Lowest level of a quantum-well structure with 200 meV barriers

In this cross-section the outer rectangles reach to infinity. The inner columns are 8, 6 and 4 nm wide, and the inner rows, from the top, 4, 8 and 3 nm high.

  1    2    3    4    5
  6   [7]   8   [9] [10]
[11] [12]  13  [14]  15
 16  [17] [18] [19]  20
 21  [22]  23   24   25

Brackets mark the well material, with V = 0 and effective mass m = 0.2. Elsewhere V = 200 meV and m = 0.22. Bound the lowest level E of −∇·c∇ + V in the plane, where c = (38.1/m) meV·nm², and its binding energy below the continuum of the quantum wells. Then bound the probabilities of some well-occupied rectangles.

Bounds, including those on the binding energy and probabilities, are rounded outwards (lower ones down, upper ones up). Gaps, binding energies and the probabilities' ranges come from the printed bounds.

In meV and nm, c = 190.5 in the well and 173.2 outside. Motion along any one column or row costs at least that line's one-dimensional lowest level ε.

line | well widths | ε ≥
column 1, 6, 11, 16, 21 | 8 nm | 18.5
column 2, 7, 12, 17, 22 | unbounded | 0
column 3, 8, 13, 18, 23 | 3 nm | 70.4
column 4, 9, 14, 19, 24 | 15 nm | 6.4
column 5, 10, 15, 20, 25 | 4 nm | 50.1
row 1, 2, 3, 4, 5 | no well | 200
row 6, 7, 8, 9, 10 | 8 nm and unbounded | 0
row 11, 12, 13, 14, 15 | unbounded and 4 nm | 0
row 16, 17, 18, 19, 20 | 18 nm | 4.6
row 21, 22, 23, 24, 25 | 8 nm | 18.5

The outermost lines put the continuum's edge between 18.5274 and 18.5275. With ε as the potential along the other axis, and the smaller c throughout, the adiabatic bound is E ≥ 10.0 by columns and 5.2 by rows. Hard walls around an 8 nm strip give E ≤ 190.5×π²/64 ≤ 29.4, too high to show binding.

Hersch's method gives each shared border its own number p, and adds p∫ψ² over that border to the energy on one side and −p∫ψ² on the other, which changes nothing in total. Each rectangle then separates into intervals with these Robin coefficients at their ends (c∂ψ/∂n + pψ = 0), and E is at least the lowest rectangle's level. The table gives each interval's two coefficients and its ground state, with rounded constants and coordinates measured within the rectangle, and adds up the exact levels, each rounded down.

rectangle | x ends: ground state | y ends: ground state | level ≥
1 | (open, −156): exp(0.901x) | (−88, open): exp(−0.508y) | 200 − 140.6 − 44.8 = 14.6
2 | (156, 117): sin(0.300x + 0.32) | (−186, open): exp(−1.07y) | 200 + 15.6 − 199.8 = 15.8
3 | (−117, 138): sinh(0.676(6−x) + 1.2) | (−135, open): exp(−0.780y) | 200 − 79.1 − 105.3 = 15.6
4 | (−138, 1): cosh(0.799(4−x) + 0.0072) | (−113, open): exp(−0.652y) | 200 − 110.7 − 73.8 = 15.5
5 | (−1, open): exp(−0.00577x) | (−179, open): exp(−1.03y) | 200 − 0.1 − 185.1 = 14.8
6 | (open, −76): exp(0.439x) | (−162, 88): cosh(0.936(4−y) + 0.61) | 200 − 33.4 − 151.7 = 14.9
7 | (76, 192): sin(0.282(8−x) + 0.27) | (−38, 186): sinh(0.0162(4−y) + 0.017) | 15.1 − 0.1 = 15.0
8 | (−192, −67): cosh(1.11(6−x) − 0.36) | (43, 135): sin(0.409(4−y) + 0.48) | 200 − 212.9 + 28.9 = 16.0
9 | (67, 15): cos(0.288x − 0.88) | (−35, 113): sinh(0.0655(4−y) + 0.11) | 15.7 − 0.9 = 14.8
10 | (−15, open): exp(−0.0787x) | (−6, 179): sin(0.291(4−y) + 0.30) | −1.2 + 16.0 = 14.8
11 | (open, −23): exp(0.121x) | (148, 162): sin(0.303(8−y) + 0.34) | −2.8 + 17.5 = 14.7
12 | (23, 163): sin(0.226(8−x) + 0.26) | (14, 38): cos(0.163y − 0.42) | 9.6 + 5.0 = 14.6
13 | (−163, −112): cosh(0.941(6−x) − 0.84) | (−72, −43): cosh(0.420(8−y) − 0.68) | 200 − 153.5 − 30.6 = 15.9
14 | (112, 179): sin(0.491(4−x) + 0.48) | (−77, 35): cosh(0.405(8−y) + 0.49) | 45.9 − 31.2 = 14.7
15 | (−179, open): exp(−1.03x) | (−2, 6): cos(0.0484y + 0.23) | 200 − 185.1 + 0.4 = 15.3
16 | (open, −98): exp(0.566x) | (10, −148): cosh(0.863y + 0.067) | 200 − 55.5 − 129.0 = 15.5
17 | (98, 75): sin(0.261x + 0.47) | (25, −14): cos(0.0953y − 0.94) | 12.9 + 1.7 = 14.6
18 | (−75, 94): sinh(0.393(6−x) + 1.1) | (91, 72): cos(0.482y − 0.78) | −29.5 + 44.2 = 14.7
19 | (−94, 186): sinh(0.487(4−x) + 0.55) | (193, 77): sin(0.562y + 0.51) | −45.2 + 60.2 = 15.0
20 | (−186, open): exp(−1.07x) | (56, 2): cos(0.292y − 0.84) | 200 − 199.8 + 14.7 = 14.9
21 | (open, −178): exp(1.03x) | (open, −10): exp(0.0577y) | 200 − 183.0 − 0.6 = 16.4
22 | (178, 154): sin(0.308x + 0.32) | (open, −25): exp(0.131y) | 18.0 − 3.3 = 14.7
23 | (−154, −45): cosh(0.889(6−x) − 0.30) | (open, −91): exp(0.525y) | 200 − 137.0 − 47.9 = 15.1
24 | (45, 170): sin(0.427(4−x) + 0.41) | (open, −193): exp(1.11y) | 200 + 31.5 − 215.1 = 16.4
25 | (−170, open): exp(−0.982x) | (open, −56): exp(0.323y) | 200 − 166.9 − 18.2 = 14.9

Hence E ≥ 14.6, set by rectangles 1, 12 and 17. Subdividing tightens this. Each row below uses the optimal p on its grid for the lower bound, and Rayleigh–Ritz with piecewise biquadratic functions for the upper one. Those end in exponential tails.

parts per inner side | per open side | numbers p | lower | upper | gap/binding | time
1 | 1 | 40 | 14.77 | 16.90 | 71% | 9 ms
2 | 2 | 180 | 15.23 | 15.67 | 15% | 30 ms
4 | 4 | 760 | 15.43 | 15.56 | 4.4% | 0.1 s
8 | 8 | 3120 | 15.515 | 15.548 | 1.1% | 0.8 s
16 | 17 | 13284 | 15.5384 | 15.5466 | 0.28% | 7.9 s

It binds by 2.9808 to 2.9891 meV (the table divides by the first), where the adiabatic bound allows 8.6 and the certificate 4.0.

Add a potential ±v where the ground state has probability P. As a trial state it gives E(±v) ≤ E ± vP, so with E ≤ 15.5466, Hersch's lower bounds on E(+v) and E(−v) confine P.

place | v | E(+v) ≥ | E(−v) ≥ | proved range of P | best trial state
12 | 1 | 15.9628 | 15.0440 | 41.6% to 50.3% | 46.0%
11 | 1 | 15.7445 | 15.2507 | 19.7% to 29.6% | 24.5%
17 | 2 | 15.7425 | 15.2657 | 9.7% to 14.1% | 11.9%
22 | 1 | 15.6184 | 15.3873 | 7.1% to 16.0% | 11.4%
the barrier | 5 | 15.5904 | 15.4391 | 0.8% to 2.2% | 1.5%